Magnetization steps of spins 1 on an open chain of 6

All 6 sites have spin s = 1. H = Σ J Sᵢ·Sⱼ over 5 bonds:
J = 2 on 2–3, 3–4, 4–5
J = 1 on 1–2, 5–6
Bound the lowest energy E(S) of each total spin. With M the total Sᶻ, which M are provably the ground state's in H − hM?

Bounds on E(S) are rounded outwards (lower ones down, upper ones up), and the largest ε is rounded up. Gaps, steps and percentages come from the printed numbers.

The polarized state has E(6) = 2×1 + 3×2 = 8. A magnon Σ uᵢS⁻ᵢ lowers this by ε if εuᵢ = Σⱼ J sⱼ(uᵢ − uⱼ). Here Σⱼ J sⱼ is 1 on {1,6}, 3 on {2,5} and 4 on {3,4}, which leads to ε(ε² − 6ε + 6)(ε³ − 10ε² + 22ε − 8) = 0. The largest ε is the top root of ε³ − 10ε² + 22ε − 8, just under 7.0341. With each spin split into 2s spins 1/2, magnons are bosons whose hard cores and SᶻSᶻ repulsion (J > 0) only raise the energy, so E(6 − k) ≥ 8 − 7.0341k, and ε is the saturation field.

For S = 4, split H − 4M into solvable pieces, whose minima add up to a lower bound. S(A) sums the spins on the sites A, and a ⊗ b → c gives the sizes of two spins and of their sum. M′ is a piece's own M:
  S₁·S₂ − 2M′ is least at 1 ⊗ 1 → 1: −1 − 2×1 = −3; likewise S₅·S₆
  2 S₂·S₃ − 2M′ is least at 1 ⊗ 1 → 0: 2×(−2) − 2×0 = −4; likewise S₄·S₅
  2 S₃·S₄ − 2M′ is least at 1 ⊗ 1 → 0: 2×(−2) − 2×0 = −4
The pieces' fields total 2 on 1, 6; 2×2 = 4 on 2, 3, 4, 5. The field missing on single spins costs at most 2×2×1 = 4. The sum is −2×3 − 2×4 − 4 − 4 = −22, so at M = S, E(S) ≥ −22 + 4S.

A moment bound minimizes ⟨H⟩ requiring only ⟨O†O⟩ ≥ 0 for spin polynomials O of a given degree (at degree 3, scalars and vectors on connected sites), and that S² acts as S(S+1) in the moments used. From degree 2 it also uses two facts about a sector's lowest state: ⟨[H, Sᵢ·Sⱼ×Sₖ]⟩ = 0, and ⟨[O, [H, O]]⟩ ≥ 0 for O = Σ c Sᵢ·Sⱼ. At S = 4 the sizes are 9 (<0.1 s), 75 (<0.1 s) and 139 (0.1 s) moments. Certified bounds on E(S), with the pieces retuned for each S:
S | multiplets | magnons ≥ | pieces ≥ | degree 1 ≥ | degree 2 ≥ | degree 3 ≥ | trial ≤
5 | 5 | 0.965 | 0.000 | −5.581 | 0.899 | 0.965 | 0.966
4 | 15 | −6.069 | −6.000 | −9.668 | −4.331 | −4.204 | −4.192
3 | 29 | −13.103 | −10.000 | −12.609 | −7.930 | −7.803 | −7.770
2 | 40 | −20.137 | −12.000 | −14.528 | −10.264 | −10.169 | −10.128
1 | 36 | −27.171 | −12.000 | −15.571 | −11.324 | −11.279 | −11.256
0 | 15 | −34.205 | −12.000 | −16.001 | −11.570 | −11.535 | −11.529

Relative to the spectrum's width, about 8 + 11.529 = 19.529, the worst gaps to the trial energies are 116% for magnons (at S = 0), 11% for pieces (at S = 3), 34% for degree 1 (at S = 5), 0.82% for degree 2 (at S = 3) and 0.21% for degree 3 (at S = 2).

M = S is lowest wherever its trial energy − hS is below the lower bound − hS′ of every other spin S′. That proves these steps below saturation:
  M = 0 between h = 0 and −11.279 + 11.529 = 0.25
  M = 1 between h = −11.256 + 11.535 = 0.279 and −10.169 + 11.256 = 1.087
  M = 2 between h = −10.128 + 11.279 = 1.151 and −7.803 + 10.128 = 2.325
  M = 3 between h = −7.77 + 10.169 = 2.399 and −4.204 + 7.77 = 3.566
  M = 4 between h = −4.192 + 7.803 = 3.611 and 0.965 + 4.192 = 5.157
  M = 5 between h = 0.966 + 4.204 = 5.17 and 8 − 0.966 = 7.034
The widest of these, at 5/6 of the full M, spans 26% of the saturation field. The graph is bipartite, so Lieb–Mattis gives S = 0 at h = 0 without any numerics.